A one-dimensional complex ABC with contact forces

The real line holds one particle A of mass 4 and charge −1, one particle B of mass 9 and charge 1 and one particle C of mass 4 and charge 1. H = Σpᵢ²/2mᵢ + Σgᵢⱼδ(xᵢ − xⱼ) over three pairs (ħ = 1), with the charges' products g(AB) = −1, g(AC) = −1 and g(BC) = 1. Is ABC stable, and where is the bottom E of its spectrum?

Decimal bounds, including those on the margin of stability, are rounded outwards (lower ones down, upper ones up). Percentages come from the printed bounds.

A pair of reduced mass μ has the cusp exp(−κ|x|), with κ = −μg: κ(AB) = 1 × 36/13 = 36/13, κ(AC) = 1 × 2 = 2 and κ(BC) = −1 × 36/13 = −36/13. So AB is bound at −½ × 36/13 × 1 = −18/13 and AC is bound at −½ × 2 × 1 = −1.

Hall–Post: the internal kinetic energy is the sum of the pairs' relative ones with weights (mᵢ + mⱼ)/17, and each weight divides that pair's energy. Dropping the BC repulsion leaves E ≥ −(18/13)/(13/17) − 1/(8/17) = −5321/1352 ≥ −3.9357.

Barta: E is at least the least Hψ/ψ of any positive ψ. The product ψ of the three cusps cancels every δ, and decays in each gap at the rate a = Σκ of the pairs spanning it. With vᵢ = −∂ᵢ ln ψ/mᵢ, the three orderings up to reflection have
ordering | a | v | Hψ/ψ = −Σ½mv²
ABC | 62/13, −10/13 | −31/26, 8/13, −5/26 | −961/338 − 288/169 − 25/338 = −781/169
ACB | 62/13, 0 | −31/26, 31/26, 0 | −961/338 − 961/338 = −961/169
BAC | 0, −10/13 | 0, 5/26, −5/26 | −25/338 − 25/338 = −25/169
The least value, in ACB, proves E ≥ −961/169 ≥ −5.6864. The rate between C and AB is −10/13, so ψ is not normalizable and is no trial state.

The v need not be a gradient. Squaring ∂ᵢ + mᵢvᵢ proves E ≥ −max Σ½mv² whenever the separation speeds of two neighbours, before and after their exchange, add up to at least −2g: 2 for AB, 2 for AC and −2 for BC. The optimum rounds to this, with v reversed and negated in mirror images.
ordering | v | Σ½mv²
ABC | −0.89, 0.39, 0 | 2.26865
ACB | −0.75, 0.75, 0 | 2.25
BAC | −0.46, 0.26, 0.76 | 2.2426
In ABC, for instance, AB has 1.28 + 0.72 = 2 with BAC and BC has −0.39 − 0.75 = −1.14 with ACB. Hence E ≥ −2.26865.

For an upper bound, let the rate in a gap depend freely on the two groups that it separates: a = 3.9 for A–BC, 2.2 for B–AC and 0.93 for C–AB.
ordering | probability | v | Σ½mv² | contacts Σga
ABC | 0.3129 | −0.975, 0.33, 0.2325 | 2.499 | −3.9 + 0.93 = −2.97
ACB | 0.1323 | −0.975, 0.425, 11/45 | 2.531 | −3.9 + 2.2 = −1.7
BAC | 0.5548 | −11/45, 0.3175, 0.2325 | 0.5786 | −2.2 − 0.93 = −3.13
The unrounded entries give E ≤ −1.4527, and sums of 3, 8 and 24 such functions give −1.5561, −1.6318 and −1.6401 (0.59 s).

Against E ≤ −1.6401, relative gaps are 140% for Hall–Post, 247% for Barta and 37% for the unrounded v, whose bound is −2.2545 (7 ms). Dropping the BC repulsion lowers that to −2.632. Uncertified, the optimum's multipliers (and the trial state) give probability 0.314 (0.484) to BAC, 0.366 (0.338) to ABC and 0.320 (0.178) to ACB, while ⟨δ⟩ is 2.59 (2.40) for AB, 1.92 (1.31) for AC and under 0.01 (0.43) for BC.

Thresholds are −18/13 for C + AB, −1 for B + AC and 0 for A + BC. So ABC is stable, by at least 0.2554 and at most 0.8699, against C + AB.